Effective mass along ∇x from the ground state's density, in a tetragonal lattice with space group P4/nmm

In the infinite continuum, H = −∇² + (∇²√ρ)/√ρ has ground state √ρ, where

ρ = 1 + 0.1 C₁ − 0.6 C₂
C₁ = sin x sin z + sin y sin z
C₂ = sin x sin y cos z

The coordinates are the phases of the reciprocal basis vectors, in which ∇² = ∂x² + ∂y² + 0.75∂z². For small k along ∇x the lowest band is φ|k|². Bound φ = m/m*, which is also a mean-field condensate's superfluid fraction at this density.

Bounds are rounded outwards (lower ones down, upper ones up). Percentages come from the printed numbers.

For periodic u, the state √ρ exp(iκ(x + u)) has energy κ²J, where J = ⟨ρ|∇(x + u)|²⟩ is a mean over the cell. The best u is exact to order κ², so φ = min J. Subdividing the cell proves 0.36 ≤ ρ ≤ 1.64, so φ ≥ 0.36. By Cauchy–Schwarz, any conserved current also gives a lower bound. A uniform one gives φ ≥ 1/⟨1/ρ⟩ ≥ 0.94, and straight streamlines (Leggett) the mean of each line's harmonic mean, φ ≥ 0.94. At fixed x, ρ averages to 1, so no u(x) improves on φ ≤ 1.

Any u has a residual r = ∇·ρ∇(x + u), and correcting it would lower J by exactly ⟨r (−∇·ρ∇)⁻¹ r⟩. Replacing ρ there by its extremes puts the minimum between J − R/0.36 and J − R/1.64, where R = ⟨r (−∇²)⁻¹ r⟩. These eleven waves are needed, with −∇²f = tf:

wave | t | mean square
f₁ = cos x sin z | 1.75 | 1/4
f₂ = cos x sin y cos z | 2.75 | 1/8
f₃ = cos x sin y | 2 | 1/4
f₄ = sin 2x | 4 | 1/2
f₅ = cos x sin 2z | 4 | 1/4
f₆ = cos x sin y cos 2z | 5 | 1/8
f₇ = sin 2x cos 2z | 7 | 1/4
f₈ = sin 2x cos 2y | 8 | 1/4
f₉ = sin 2x sin y sin 2z | 8 | 1/8
f₁₀ = cos x cos 2y sin 2z | 8 | 1/8
f₁₁ = sin 2x cos 2y cos 2z | 11 | 1/8

∇x·∇C₁ = f₁ and ∇x·∇C₂ = f₂. So u = 0 has r = 0.1 f₁ − 0.6 f₂ and R = 0.1²×(1/4)/1.75 + 0.6²×(1/8)/2.75 ≈ 0.01779, giving 0.950 ≤ φ ≤ 0.990. Next vary u in f₁ and f₂.

−∇·(C₁∇f₁) = (1/2) f₃ + (1/2) f₄ − (5/4) f₆ − (7/8) f₇
−∇·(C₂∇f₁) = (7/8) f₉
−∇·(C₁∇f₂) = (5/8) f₅ + (9/8) f₉ − (9/8) f₁₀
−∇·(C₂∇f₂) = (1/4) f₄ + (7/16) f₇ − (1/2) f₈ − (11/16) f₁₁

With coefficients c₁ and c₂, J = 1 − 0.05 c₁ + 0.15 c₂ + 0.4375 c₁² + 0.34375 c₂². Near its minimum, u = 0.06 f₁ − 0.22 f₂ has J ≈ 0.98221 and
r = −0.005 f₁ + 0.005 f₂ − 0.003 f₃ − 0.036 f₄ + 0.01375 f₅ + 0.0075 f₆ − 0.0525 f₇ + 0.066 f₈ + 0.05625 f₉ − 0.02475 f₁₀ + 0.09075 f₁₁.
Then R ≈ 0.000568 (its largest parts being 29% from f₄, 24% from f₈ and 17% from f₇), so 0.9806 ≤ φ ≤ 0.9819. The best u has the symmetry of ∇x·∇ρ, and all such waves up to a cutoff give:

symmetrized waves in u | J ≤ | φ ≥ | φ ≤ | width/(1 − φ) | time
3 with t ≤ 2.75 | 0.9823 | 0.9806 | 0.9819 | 7.1% | 1 ms
7 with t ≤ 5 | 0.98204 | 0.98094 | 0.98180 | 4.7% | 0.7 ms
16 with t ≤ 8.75 | 0.98174 | 0.98139 | 0.98166 | 1.5% | 0.9 ms
38 with t ≤ 16 | 0.981604 | 0.981575 | 0.981598 | 0.12% | 1 ms
84 with t ≤ 26.75 | 0.98159146 | 0.98159037 | 0.98159122 | 0.0046% | 2 ms
186 with t ≤ 45.75 | 0.98159096 | 0.98159091 | 0.98159095 | 0.00022% | 3 ms

So 1.01875429 ≤ m*/m ≤ 1.01875435. Second order in ρ − 1 gives 1 − 0.01779, which is provably too high, by about 3.4% of 1 − φ. Along ∇z, φ lies in [0.9851, 0.9852], so that direction is lighter.

Changing the modulation gives:

ρ | second order | certified φ
1 + 0.05 C₁ − 0.3 C₂ | 0.9956 | [0.9955, 0.9956]
1 − 0.6 C₂ | 0.9836 | [0.9831, 0.9832]
1 + 0.1 C₁ | 0.9986 | [0.9985, 0.9986]